Seven quantum particles joined as a network of 11 bonds: bounds from springs

Seven distinguishable particles of mass 1 move in the three-dimensional continuum at zero total momentum. They are bonded along 16, 17, 24, 25, 34, 36, 37, 45, 56, 57, 67, and H = Σpᵢ²/2mᵢ + Σ_bonds v(r), with ħ = 1. Bound the ground-state energy E for v = −1/r and v = r.

Bounds are rounded outwards (lower ones down, upper ones up), and the constants in their formulas in the safe direction. Percentages come from the printed numbers.

If the kinetic energy is at least Σap², with each p conjugate to its bond, then E is at least the sum of the lowest levels e(a) of ap² + v. The naive split divides each particle's 1/2m equally among its bonds. Any springs kr²/2 on the bonds give a split that wastes nothing: if their ground state has ⟨r²⟩ = (3/2)D on a bond, then a = kD²/2 and p = Σₗ⟨rₗ·r⟩pₗ/⟨r²⟩ (optimized Hall–Post). In the tables D, a and e are rounded down in turn, and sums count each bond of a row. For k = 1 the normal modes' z = ω² solve (z − 4)(z − 5)(z⁴ − 13z³ + 57z² − 99z + 56) = 0, and are 1.12, 2.37, 3.57, 4, 5, 5.95, so Σω = ΣD ≈ 11.16.
bonds | naive a | D | a
16, 17 | 1/4 + 1/8 = 3/8 | 1.065346 | 0.567481
24 | 1/4 + 1/6 = 5/12 | 1.102542 | 0.607799
25 | 1/4 + 1/8 = 3/8 | 1.077309 | 0.580297
34 | 1/6 + 1/6 = 1/3 | 1.077309 | 0.580297
36, 37 | 1/6 + 1/8 = 7/24 | 0.986142 | 0.486238
45 | 1/6 + 1/8 = 7/24 | 0.982022 | 0.482183
56, 57 | 1/8 + 1/8 = 1/4 | 0.960908 | 0.461672
67 | 1/8 + 1/8 = 1/4 | 0.894427 | 0.399999

For v = −1/r, scaling gives e(a) = −0.25/a. The best springs obey k ∝ 1/D^(3/2), solved by iteration (0.07 s) and rounded.
bond | naive e | e at k = 1 | tuned k | D | a | e
16 (×2) | −0.6667 | −0.4406 | 0.65 | 1.2802 | 0.5326 | −0.4694
24 | −0.6000 | −0.4114 | 0.53 | 1.4625 | 0.5668 | −0.4411
25 | −0.6667 | −0.4309 | 0.57 | 1.3958 | 0.5552 | −0.4503
34 | −0.7500 | −0.4309 | 0.63 | 1.3091 | 0.5398 | −0.4632
36 (×2) | −0.8572 | −0.5142 | 0.82 | 1.0973 | 0.4936 | −0.5065
45 | −0.8572 | −0.5185 | 0.73 | 1.1827 | 0.5105 | −0.4898
56 (×2) | −1.0000 | −0.5416 | 0.87 | 1.0524 | 0.4817 | −0.5190
67 | −1.0000 | −0.6251 | 1 | 0.9600 | 0.4608 | −0.5426
Summing over bonds gives E ≥ −8.9217 (naive), −5.4096 (k = 1) and −5.3768 (tuned k). Parabolas α + 0.112 kr²/2 that touch v lie above it, so envelope theory gives Σα + (3/2)Σω ≤ −7.1652 + 14.2714 × √0.112, and E ≤ −2.3890. A Gaussian with variances sD has ⟨H⟩ ≤ 3.5679/s − 8.0695/√s, so E ≤ −4.5626 at s = 0.782. Write it as exp(−ρ²/4s). Any function of this hyperradius ρ sees at most −0.79287∇² − 32.785/ρ in 18 dimensions, the operator that reproduces those terms, so E ≤ −4.6908.
Thus −5.3768 ≤ E ≤ −4.6908. Relative to the best upper bound, the three splits fall short by 90%, 15% and 15%, and the envelope misses by 49%. Tuning the springs closes 5% of the gap left at k = 1.

For v = r, scaling gives e(a) ≥ 2.3381 a^(1/3). The best springs obey k ∝ 1/√D, solved by iteration (0.07 s) and rounded.
bond | naive e | e at k = 1 | tuned k | D | a | e
16 (×2) | 1.686 | 1.93573 | 0.91 | 1.109533 | 0.560133 | 1.92734
24 | 1.746 | 1.98053 | 0.88 | 1.165996 | 0.598200 | 1.97005
25 | 1.686 | 1.95020 | 0.9 | 1.132139 | 0.576782 | 1.94625
34 | 1.621 | 1.95020 | 0.9 | 1.125620 | 0.570159 | 1.93877
36 (×2) | 1.550 | 1.83856 | 0.95 | 1.012845 | 0.487281 | 1.83988
45 | 1.550 | 1.83344 | 0.95 | 1.018165 | 0.492413 | 1.84631
56 (×2) | 1.472 | 1.80706 | 0.96 | 0.983561 | 0.464348 | 1.81055
67 | 1.472 | 1.72272 | 1 | 0.910975 | 0.414937 | 1.74390
Summing over bonds gives E ≥ 17.491 (naive), 20.59979 (k = 1) and 20.60082 (tuned k). Parabolas α + 0.811 kr²/2 that touch v lie above it, so envelope theory gives Σα + (3/2)Σω ≤ 7.274 + 16.153 × √0.811, and E ≤ 21.821. A Gaussian with variances sD has ⟨H⟩ ≤ 4.0382/s + 17.987 √s, so E ≤ 20.661 at s = 0.586. Functions of its hyperradius see at most −0.89738∇² + 4.2989 ρ in 18 dimensions, so E ≤ 20.648.
Thus 20.60082 ≤ E ≤ 20.648. Relative to the best upper bound, the three splits fall short by 15%, 0.23% and 0.23%, and the envelope misses by 5.7%. Tuning the springs closes 2% of the gap left at k = 1.